Confining the equilibrium size of ¹A₁ in two electrons on charges 3/2, 3/4 and 3/4 (equilateral triangle)

Two electrons move in the continuum around fixed point charges: X(1), X(2) and X(3) form an equilateral triangle of side R. In atomic units Ĥ = h₁ + h₂ + 1/r₁₂ + C/R, with h = −∇²/2 − (3/2)/r_X(1) − (3/4)/r_X(2) − (3/4)/r_X(3). Here C/R is the centres' exact repulsion, so C is (9/16)/1 + 2·(9/8)/1 = 2.8125. The point group is C2v, with X(1) at (0, 0, 0.43)R, X(2) at (0, 0.50, −0.43)R and X(3) at (0, −0.50, −0.43)R. E(R) is the lowest level in ¹A₁ (totally symmetric). Where is its minimum, with the shape held fixed?

Bounds are rounded outwards (lower ones down, upper ones up), and each chord's constant term comes from its rounded slope. Gaps and the percentage come from the printed numbers, and the gaps are rounded up.

At each size, h is replaced by certified lower bounds on its levels, and 1/r₁₂ by the smaller (Q r₁₂ Q)⁻¹ on a set Q of orbital pairs. That is Bazley's lower bound on E, and it also gives a ρ below the next level. A normalized ψ of K correlated Gaussians gives the upper bound λ, with residual r = (Ĥ − λ)ψ. For a shift c that makes Ĥ + c positive, (Ĥ − E)(Ĥ − ρ)/(Ĥ + c) ≥ 0. This weighted form of Temple's inequality puts E within the gap μ(ρ + c)/(ρ − λ) of λ, for a certified μ ≥ ⟨r|(Ĥ + c)⁻¹|r⟩, rounded up far enough to cover the rounding of λ. An uncertified scan with a small basis locates the well and guides the choice of sizes. At R = 1.72, where ρ = −1.011 and c = 5.965:

K | λ | weighted gap
8 | −1.673 | 0.0186·4.954/0.662 ≤ 0.140
16 | −1.6806 | 0.00392·4.954/0.6696 ≤ 0.0291
32 | −1.68205 | 0.000599·4.954/0.67105 ≤ 0.00443
64 | −1.682279 | 6.32×10⁻⁵·4.954/0.671279 ≤ 0.000467
128 | −1.6823004 | 6.66×10⁻⁶·4.954/0.6713004 ≤ 0.0000492
256 | −1.68230251 | 7.99×10⁻⁷·4.954/0.67130251 ≤ 0.00000590

The well's lowest upper bound is U = −1.68230251, at R = 1.72. Other sizes, each with its own c, can do with fewer Gaussians where they lie well above that:

R | Bazley | ρ | K | λ | weighted gap | best lower bound L | seconds
0.8 | −1.2342 | 0.088 | 8 | −1.1852 | 0.0172·6.173/1.2732 ≤ 0.0834 | −1.2342 | 4.8
1.35 | −1.6853 | −0.785 | 32 | −1.64941 | 0.000601·5.132/0.86441 ≤ 0.00357 | −1.65298 | 4.6
1.58 | −1.7126 | −0.938 | 64 | −1.678705 | 5.63×10⁻⁵·4.882/0.740705 ≤ 0.000372 | −1.679077 | 6.9
1.67 | −1.7147 | −0.985 | 128 | −1.6818604 | 5.63×10⁻⁶·4.931/0.6968604 ≤ 0.0000399 | −1.6819003 | 13
1.702 | −1.7147 | −1.000 | 256 | −1.68223703 | 8.18×10⁻⁷·4.948/0.68223703 ≤ 0.00000594 | −1.68224297 | 44
1.714 | −1.7153 | −1.009 | 256 | −1.68229178 | 7.21×10⁻⁷·4.951/0.67329178 ≤ 0.00000531 | −1.68229709 | 41
1.72 | −1.7150 | −1.011 | 256 | −1.68230251 | 7.99×10⁻⁷·4.954/0.67130251 ≤ 0.00000590 | −1.68230841 | 45
1.732 | −1.7151 | −1.017 | 256 | −1.68229197 | 7.57×10⁻⁷·4.96/0.66529197 ≤ 0.00000565 | −1.68229762 | 46
1.744 | −1.7147 | −1.022 | 256 | −1.68224003 | 8.13×10⁻⁷·4.966/0.66024003 ≤ 0.00000612 | −1.68224615 | 45
1.78 | −1.7140 | −1.036 | 128 | −1.6818504 | 6.22×10⁻⁶·4.784/0.6458504 ≤ 0.0000461 | −1.6818965 | 16
1.87 | −1.7108 | −1.071 | 128 | −1.6795779 | 6.93×10⁻⁶·4.825/0.6085779 ≤ 0.0000550 | −1.6796329 | 16
2.1 | −1.6958 | −1.143 | 64 | −1.668092 | 6.57×10⁻⁵·4.918/0.525092 ≤ 0.000616 | −1.668708 | 6.9
2.7 | −1.6561 | −1.272 | 64 | −1.625880 | 6.38×10⁻⁵·4.887/0.353880 ≤ 0.000882 | −1.626762 | 7.0
4.2 | −1.5822 | −1.399 | 64 | −1.54485 | 4.60×10⁻⁵·4.932/0.14585 ≤ 0.00156 | −1.54641 | 6.3
7.5 | −1.5415 | −1.412 | 32 | −1.49265 | 0.000155·5.213/0.08065 ≤ 0.01002 | −1.50267 | 5.1

Scaling lengths by R turns R²Ĥ into a kinetic energy plus R times a fixed potential, so R²E is concave and lies above its chords. Between sizes a and b, R²(E − U) is therefore at least its own chord less |U|(R − a)(b − R). Give each size with L > U the reach w = R√((L − U)/|U|), rounded down. By Cauchy–Schwarz, E stays above U between two sizes whose reaches add up to more than the step between them:

R | L − U | w | w + next w, against the step
0.8 | 0.44810251 | 0.412 | 0.59 > 0.55
1.35 | 0.02932251 | 0.178 | 0.2471 > 0.23
1.58 | 0.00322551 | 0.0691 | 0.0949 > 0.09
1.67 | 0.00040221 | 0.0258 | 0.0359 > 0.032
1.702 | 0.00005954 | 0.0101 | 0.01317 > 0.012
1.714 | 0.00000542 | 0.00307 | —
1.72 | −0.00000590 | no reach | —
1.732 | 0.00000489 | 0.00295 | 0.01295 > 0.012
1.744 | 0.00005636 | 0.01 | 0.0376 > 0.036
1.78 | 0.00040601 | 0.0276 | 0.102 > 0.09
1.87 | 0.00266961 | 0.0744 | 0.2624 > 0.23
2.1 | 0.01359451 | 0.188 | 0.678 > 0.6
2.7 | 0.05554051 | 0.49 | 1.68 > 1.5
4.2 | 0.13589251 | 1.19 | 3.64 > 3.3
7.5 | 0.17963251 | 2.45 | —

For small R, uniting the centres and dropping the electrons' repulsion (1s², charge 3) gives E ≥ −9 + 2.8125/R, which is at least 0.37 up to R = 0.3. Its reach there is 0.331, and 0.743 > 0.5 joins it to R = 0.8. Over R ≤ 7.5, then, E is lowest between R = 1.714 and 1.732 (±0.52%), which proves a local minimum. The chords there, rounded down to R²E ≥ 4.96911313 − 5.78258973R and 5.00702461 − 5.80463129R, keep E above −1.6823095 and −1.6823237, so that minimum is in [−1.6823237, −1.68230251]. Reaching R = 7.5 from there costs at least 0.17963251. Bazley's bounds alone first exceed U at R = 0.8 and 2.7, going outwards.